Casimir inequalities for the spin-1 Heisenberg diamond chain with bonds between its nodes

Each cell n ∈ ℤ has spins aₙ, bₙ and cₙ of length 1 (ħ = 1), and

H = Σₙ [2 (aₙ·bₙ + aₙ·cₙ + bₙ·aₙ₊₁ + cₙ·aₙ₊₁ + aₙ·aₙ₊₁) + bₙ·cₙ].

Bound the ground-state energy per cell, e, in exact rationals by adding angular momenta.

Bounds and percentage ranges are rounded outwards (lower ends down, upper ends up), but a fraction's decimal after ≈ is rounded to the nearest. The gap and percentages come from the printed bounds.

Averaged over n, let x = ⟨aₙ·bₙ + aₙ·cₙ + bₙ·aₙ₊₁ + cₙ·aₙ₊₁⟩/4, y = ⟨bₙ·cₙ⟩ and z = ⟨aₙ·aₙ₊₁⟩, so that e = 8x + y + 2z. A block here is two groups of spins, with one coupling inside each and one between them. The pairs in a group of total length A add up to [A(A + 1) − Σs(s + 1)]/2, and groups of lengths A ≥ B have a scalar product in [−B(A + 1), AB]. A block's lowest level, averaged over its images under the lattice's symmetries, is a linear inequality on the means, and a linear program combines these.

Single bonds give x ≥ −2, y ≥ −2 and z ≥ −2, so e ≥ −16 − 2 − 4 = −22.

Blocks of three spins:
- With b₁ + c₁ of length 0, 1 or 2, 2 a₁·(b₁ + c₁) + b₁·c₁ is at least 0 − 2 = −2, −4 − 1 = −5 or −6 + 1 = −5, so 4x + y ≥ −5 (the last optimum had −10).
- (a₁ + b₁ + a₂)² ≥ 0 puts its three pairs' sum at or above (0 − 3×2)/2, so 2x + z ≥ −3 (was −6).
Then e = (4x + y) + 2(2x + z) ≥ −5 − 6 = −11. An optimal point is x = −1, y = −1, z = −1.

Blocks of four spins:
- a₂·(b₁ + c₁ + b₂) ≥ −1×(3 + 1), so x ≥ −4/3.
- With b₁ + c₁ + a₂ of length 0, 1, 2 or 3, 2 a₁·(b₁ + c₁ + a₂) + b₁·c₁ + b₁·a₂ + c₁·a₂ is at least 0 − 3 = −3, −4 − 2 = −6, −6 + 0 = −6 or −8 + 3 = −5, so 6x + y + 2z ≥ −6 (was −9).
Then e = 2x + (6x + y + 2z) ≥ −8/3 − 6 = −26/3 ≈ −8.6667. An optimal point is x = −4/3, y = 2/3, z = 2/3.

Blocks of five spins:
- a₂·(b₁ + c₁ + b₂ + c₂) ≥ −1×(4 + 1), so x ≥ −5/4 (was −4/3).
Then e = 2x + (6x + y + 2z) ≥ −5/2 − 6 = −17/2 = −8.5. An optimal point is x = −5/4, y = 1/2, z = 1/2. Such blocks of six gain nothing in x, y and z alone.

Bring in the uncoupled p = ⟨bₙ·cₙ₊₁ + cₙ·bₙ₊₁⟩/2, q = ⟨bₙ·bₙ₊₁ + cₙ·cₙ₊₁⟩/2 and r = ⟨aₙ·bₙ₊₁ + aₙ·cₙ₊₁ + bₙ·aₙ₊₂ + cₙ·aₙ₊₂⟩/4, which must cancel in the end:
- With a₁ + a₂ and b₁ + c₁ of lengths (0, 0), (0, 1), (0, 2), (1, 0), (1, 1), (1, 2), (2, 0), (2, 1) or (2, 2), 2 (a₁ + a₂)·(b₁ + c₁) + 3 a₁·a₂ + b₁·c₁ is at least −8, −7, −5, −5, −8, −8, 1, −4 or −8, so 8x + y + 3z ≥ −8.
- With a₁ + b₁ + c₁ + b₂ + c₂ of length 0, 1, 2, 3, 4 or 5, 4 a₂·(a₁ + b₁ + c₁ + b₂ + c₂) + a₁·b₁ + a₁·c₁ + a₁·b₂ + a₁·c₂ + b₁·c₁ + b₁·b₂ + b₁·c₂ + c₁·b₂ + c₁·c₂ + b₂·c₂ is at least −5, −12, −14, −15, −15 or −14, so 9x + y + 2z + p + q + r ≥ −15/2.
- With a₁ + b₁ + c₁ of length 0, 1, 2 or 3, −2 b₂·(a₁ + b₁ + c₁) + a₁·b₁ + a₁·c₁ + b₁·c₁ is at least 0 − 3 = −3, −2 − 2 = −4, −4 + 0 = −4 or −6 + 3 = −3, so 2x + y − 2p − 2q − 2r ≥ −4.
- With a₁ + a₂ of length 0, 1 or 2, 2 (a₁ + a₂)·(b₁ + c₁) + 3 a₁·a₂ is at least 0 − 6 = −6, −6 − 3 = −9 or −12 + 3 = −9, so 8x + 3z ≥ −9.
Then e = (1/7)(8x + y + 3z) + (4/7)(9x + y + 2z + p + q + r) + (2/7)(2x + y − 2p − 2q − 2r) + (1/7)(8x + 3z) ≥ −8/7 − 30/7 − 8/7 − 9/7 = −55/7 ≈ −7.8571. An optimal point is x = −15/14, y = 1, z = −1/7, p = 113/140, q = 61/70, r = −1/4.

All two-group blocks of up to six among seven consecutive spins (ordered a₁, b₁, c₁, a₂, …), with 9 unknowns, give e ≥ −125/16 = −7.8125 from 5 inequalities, a separate certificate that is not printed. The uncoupled p, q and r were picked with hindsight, by trying subsets of the means in this program's certificate.

From above, take products of blocks in which two groups at full length are coupled to their least total spin. The projection theorem gives the moments, and a bond between blocks has their product. Periods of 1, 2 and 3 cells were searched.
- Single spins, repeated every cell: point a₁ up and b₁, c₁ down. Then x = −1, y = 1 and z = 1, so e ≤ −5.
- Pairs: nothing lower was found.
- Up to four spins, repeated every cell: couple c₁ + b₂ (spin 2) with a₂ to total spin 1, pointing up, so that, for example, ⟨c₁·a₂⟩ = −3/2, ⟨cᶻ₁⟩ = 3/4 and ⟨aᶻ₂⟩ = −1/2. Then x = (−2×3/2 − 2×3/8)/4 = −15/16, y = 9/16 and z = 1/4, so e ≤ −103/16 = −6.4375.

Numerically, locally translation-invariant density matrices on 7 spins certify e ≥ −7.290 (0.8 s for the best cluster tried), and a matrix-product state of bond dimension 32 certifies e ≤ −7.272 (1 s). The gap between the rational bounds −125/16 (from all two-group blocks) and −103/16 is 1.375, about 19% of |e| ≈ 7.272. By the numerical bounds, the rational lower bound's own error is 38 to 40% of that gap.

The matrix-product state has x = −1.1908, y = 1.0000, z = 0.6270, p = 0.8096, q = 0.8096 and r = −0.5155 (uncertified). Its excess over −55/7 is the sum of each inequality's slack times its multiplier:

inequality | slack | multiplier | product
8x + y + 3z ≥ −8 | 1.3546 | 1/7 | 0.1935
9x + y + 2z + p + q + r ≥ −15/2 | 0.1405 | 4/7 | 0.0803
2x + y − 2p − 2q − 2r ≥ −4 | 0.4110 | 2/7 | 0.1174
8x + 3z ≥ −9 | 1.3546 | 1/7 | 0.1935

These products, from the rounded means, add up to 0.5847.

With coupling J on the x and z bonds, e = 4Jx + y + Jz. Keep to coupled pairs. Other blocks then matter too:
- a₂·(a₁ + a₃) ≥ −1×(2 + 1), so z ≥ −3/2.
- With b₁ + c₁ of length 0, 1 or 2, a₁·(b₁ + c₁) + 2 b₁·c₁ is at least 0 − 4 = −4, −2 − 2 = −4 or −3 + 2 = −1, so x + y ≥ −2.
- With b₁ + c₁ of length 0, 1 or 2, (a₁ + a₂)·(b₁ + c₁) + 3 b₁·c₁ is at least 0 − 6 = −6, −3 − 3 = −6 or −6 + 3 = −3, so 4x + 3y ≥ −6.
- With a₁ + a₂ and b₁ + c₁ of lengths (0, 0), (0, 1), (0, 2), (1, 0), (1, 1), (1, 2), (2, 0), (2, 1) or (2, 2), 2 (a₁ + a₂)·(b₁ + c₁) + a₁·a₂ + 3 b₁·c₁ is at least −8, −5, 1, −7, −8, −4, −5, −8 or −8, so 8x + 3y + z ≥ −8.

J | optimal x, y, z | e ≥
0 to 1/3 | 0, −2, −3/2 | −2 − (3/2)J
1/3 to 2/3 | −1/8, −11/6, −3/2 | −11/6 − 2J
2/3 to 1 | −1/4, −3/2, −3/2 | −3/2 − (5/2)J
1 to 3 | −5/4, 1/2, 1/2 | 1/2 − (9/2)J
3 to 4 | −5/4, 1, 1/3 | 1 − (14/3)J